Stretching zero-point energy of 4-aminothiazole

Consider the 4 bonds to hydrogen of 4-aminothiazole (SMILES Nc1cscn1), leaving out all other motion: 1 is N–H (1.015 Å, a = 2.13 Å⁻¹); 2 is N–H (1.013 Å, a = 2.13 Å⁻¹); 3 is C–H (1.092 Å, a = 1.91 Å⁻¹); 4 is C–H (1.087 Å, a = 1.9 Å⁻¹). With Δrᵢ a bond's extension and aᵢ its Morse parameter, let xᵢ = aᵢΔrᵢ ∈ ℝ, pᵢ = −i∂/∂xᵢ and yᵢ = 1 − exp(−xᵢ). Wilson's kinetic matrix and B3LYP/def2-SVP force constants, rounded and without couplings under 0.4%, give symmetric matrices g and f. In cm⁻¹, H = p·gp + y·fy, with

p·gp = 81.3(p₁² + p₂²) + 66.1p₃² + 65.5p₄² − 4.3p₁p₂,
y·fy = 40600y₁² + 40800y₂² + 39200y₃² + 40700y₄² − 330y₁y₂.

Bound its lowest eigenvalue E. All claims are about this model, not about experiment.

Bounds, including any figure marked "at least", are rounded outwards (lower ones down, upper ones up); within lower bounds, ε and d·η/2 are rounded up, and the bonds' energies down, while the full N is shrunk slightly. The percentages below come from the printed numbers.

Uncoupled, each bond would be a Morse oscillator with energy √(gᵢᵢfᵢᵢ) − gᵢᵢ/4, in all 1796.4799 + 1800.9493 + 1593.1706 + 1616.3681 = 6806.9679. Since |2gᵢⱼpᵢpⱼ| ≤ ε(gᵢᵢpᵢ² + gⱼⱼpⱼ²) for ε = |gᵢⱼ|/√(gᵢᵢgⱼⱼ), and likewise for f, paying for the cross terms leaves the shares (0.973, 0.973, 1, 1) of the gᵢᵢ and (0.995, 0.995, 1, 1) of the fᵢᵢ. So E ≥ 1767.84 + 1772.24 + 1593.17 + 1616.36 = 6749.61, and with one quantum in bond 3 the next level is at least 9836.8.

Completing a square with any vector field F(x) gives p·gp ≥ div F − F·g⁻¹F. Take F = N(y − η) for a matrix N with diagonal d, so that div F = Σdᵢ(1 − yᵢ), and put η = f⁻¹d/2. What remains is a quadratic form, and

E ≥ tr N − d·η/2 whenever f − Nᵀg⁻¹N ⪰ 0.

For N = diag(1788.9, 1793.4, 1609.6, 1632.7) that matrix has the pivots 1210, 3.09, 4.66, 2.15, and E ≥ 6824.6 − 72.48. The choice N = √(gf) makes the matrix vanish. Its trace is half the sum of the harmonic frequencies 3219.4, 3265.5, 3582.2, 3693.5, which before their rounding is at least 6880.2898. It has d = (1816.69, 1821.16, 1609.70, 1632.74) and η = (0.0225, 0.0224, 0.0205, 0.0201), whose unrounded values give d·η/2 ≤ 73.7104. A rounded version that passes the test exactly is N = [1816.68, −27.8, 0, 0; −27.68, 1821.15, 0, 0; 0, 0, 1609.69, 0; 0, 0, 0, 1632.74], which gives 6806.550.

From above, take the product of exp(−bᵢ(1 − mᵢ)xᵢ + bᵢyᵢ), with b = (22.35, 22.4, 24.35, 24.93) and means ⟨y⟩ = m = (0.0225, 0.0224, 0.0205, 0.0201). Its energy is 3366.566 (kinetic) + 3366.461 (variances) + 73.776 (m·fm). Ritz's method multiplies it by polynomials in y. Each distance below is to the best opposite bound, 6806.581164 or 6806.581165, relative to the anharmonic correction 73.7104.

method | bound | distance | time
N diagonal | ≥ 6752.12 | 74% | 20 ms
N on bonds that meet (6 entries) | ≥ 6806.5794 | 0.0024% | 20 ms
N full (16 entries) | ≥ 6806.5794 | 0.0024% | 4 ms
degree 0 (1 function) | ≤ 6806.81 | 0.31% | 30 ms
degree 2 (15 functions) | ≤ 6806.5845 | 0.0045% | 30 ms
degree 4 (70 functions) | ≤ 6806.581168 | 5.4×10⁻⁶% | 30 ms
degree 6 (210 functions) | ≤ 6806.581165 | 1.4×10⁻⁶% | 40 ms

Temple's inequality, with the variance 0.0002939 at degree 6 and the next level's bound 9836.8, gives E ≥ 6806.581164. That beats the full N. So 6806.581164 ≤ E ≤ 6806.581165 for 4-aminothiazole, and the uncoupled value is too high by at least 0.38.

Forcing some entries of N to zero, and maximizing its trace again, shows what the 5 kinds of pair with the largest |NᵢⱼNⱼᵢ| are worth; the loss is the fall in the lower bound. Couplings are relative to the geometric mean of the diagonal, and the correlation of the y's is the Ritz state's.

pairs | bonds | in g | in f | correlation | loss
(1,2) | N–H, N–H | −0.026 | −0.004 | −0.011 | 54
(1,3) | N–H, C–H | 0 | 0 | 0.000 | <0.3
(1,4) | N–H, C–H | 0 | 0 | 0.000 | <0.3
(2,3) | N–H, C–H | 0 | 0 | 0.000 | <0.3
(2,4) | N–H, C–H | 0 | 0 | 0.000 | <0.3

For other masses, recalculate the full N, and the Ritz value at degree 6 with b and m adapted to the new g. A deuteron on bond 1 makes g₁₁ = 43.39 and 6326.3958 ≤ E ≤ 6326.3984. A deuteron on bond 2 makes g₂₂ = 43.39 and 6325.1914 ≤ E ≤ 6325.1940. A deuteron on bond 3 makes g₃₃ = 35.61 and 6385.9935 ≤ E ≤ 6385.9953. A deuteron on bond 4 makes g₄₄ = 35.33 and 6380.5164 ≤ E ≤ 6380.5182. In this model deuterium therefore prefers bond 2 (N–H), by at least 1.2 cm⁻¹.

Gaps and ratios use the printed bounds unless stated. Intermediate decimals and uncertified values are each rounded from full precision. The final lower bound is from Temple's inequality. The rounded N that is printed proves less.